Quantum Max Cut on a graph with 9 vertices and 11 edges

On 9 qubits, hᵢⱼ = (1 − SWAPᵢⱼ)/2 projects on a singlet. Bound the top eigenvalue λ of Σ hᵢⱼ over the 11 edges 1–2, 1–9, 2–3, 3–4, 4–5, 5–6, 5–7, 6–7, 6–9, 7–8, 8–9.

Bounds are rounded outwards (lower ones down, upper ones up). Percentages come from the printed bounds, and the share of λ that the matching achieves is rounded down.

Any state's score bounds λ from below. A maximum cut, {1,3,5,6,8} | {2,4,7,9}, misses 5–6, and scores 10/2 as a product state. Singlets on the matching 1–9, 3–4, 5–6, 7–8 leave 1/4 on the other edges, and score 4 + 7/4 = 5.75.

From above, a star of d edges has Σh ≤ (d+1)/2, so the positive parts of 2⟨h⟩ − 1 form a fractional matching. Its dual, yᵢ + yⱼ ≥ 1 with y = 1/2 on every vertex, gives λ ≤ (11 + 4.5)/2 = 7.75.

Squares of Hermitian operators are nonnegative, and expand by h² = h and {hᵢⱼ, hᵢₖ} = (hᵢⱼ + hᵢₖ − hⱼₖ)/2.
  (3 − 2(h₁₂ + h₂₃))² = 9 − 6(h₁₂ + h₂₃) − 2h₁₃, weight 10
  (3 − 2(h₃₄ + h₄₅))² = 9 − 6(h₃₄ + h₄₅) − 2h₃₅, weight 10
  (5 − 4h₇₈ − 2h₈₉)² = 25 − 20h₇₈ − 12h₈₉ − 4h₇₉, weight 3
  (5 − 3(h₁₉ + h₆₉) − h₈₉)² = 25 − 15(h₁₉ + h₆₉) − 6h₈₉ − 4.5h₁₆ − 1.5(h₁₈ + h₆₈), weight 4
  (3 − 2(h₅₆ + h₅₇ + h₆₇))² = 9 − 6(h₅₆ + h₅₇ + h₆₇), weight 10
The weighted sum is ≥ 0, with constant 10×9 + 10×9 + 3×25 + 4×25 + 10×9 = 445. Dropping non-edges, each coefficient of −h should reach 60:
  1–2: 10×6 = 60
  1–9: 4×15 = 60
  2–3: 10×6 = 60
  3–4: 10×6 = 60
  4–5: 10×6 = 60
  5–6: 10×6 = 60
  5–7: 10×6 = 60
  6–7: 10×6 = 60
  6–9: 4×15 = 60
  7–8: 3×20 = 60
  8–9: 3×12 + 4×6 = 60
So λ ≤ 445/60 < 7.4167.

Diagonalization certifies 6.85187 ≤ λ ≤ 6.85188. Measured from the lower end, the stars are 13% off and these squares 8.2%. At level k of a hierarchy, a semidefinite program finds the best sum of squares of degree-k polynomials in Paulis or swaps:
  Pauli level 1 (36 moments): λ ≤ 9.6288, 41% off
  swap level 1 (414 moments): λ ≤ 7.0106, 2.3% off
  Pauli level 2 (414 moments, 0.2 s): λ ≤ 6.9057, 0.79% off
  swap level 1 plus products of two edges (985 moments, 0.8 s): λ ≤ 6.85191, <0.001% off

Uncertified ⟨h⟩ at swap level 1 (in brackets, the top eigenstate): 0.73 (0.74) on 1–2, 0.63 (0.52) on 1–9, 0.71 (0.69) on 2–3, 0.66 (0.60) on 3–4, 0.78 (0.84) on 4–5, 0.45 (0.20) on 5–6, 0.39 (0.42) on 5–7, 0.56 (0.69) on 6–7, 0.68 (0.73) on 6–9, 0.81 (0.74) on 7–8, 0.61 (0.66) on 8–9. The relaxation puts 12.154 on the 36 pairs within {1…9}, where a total spin ≥ 1/2 allows (9 − 1)(9 + 3)/8 = 12. That constraint alone gives 6.9914, closing 12% of the gap.

Total spin 9/2 scores 0. For each lower total spin S, the top eigenvalue, and its bound from swap level 1 with ⟨hS²⟩ = S(S+1)⟨h⟩ imposed:
  S = 7/2, irrep [8,1], dimension 9 − 1 = 8: 2.470; bound 2.488
  S = 5/2, irrep [7,2], dimension 36 − 9 = 27: 4.425; bound 4.635
  S = 3/2, irrep [6,3], dimension 84 − 36 = 48: 5.971; bound 6.182
  S = 1/2, irrep [5,4], dimension 126 − 84 = 42: 6.852; bound 6.977
Only S = 1/2 has a bound reaching λ.

By the printed squares alone, the matching achieves 5.75/7.4167 ≥ 77.5% of λ. With an integral matching the star formula would read (11 + 4)/2 = 7.5, and the squares prove that too.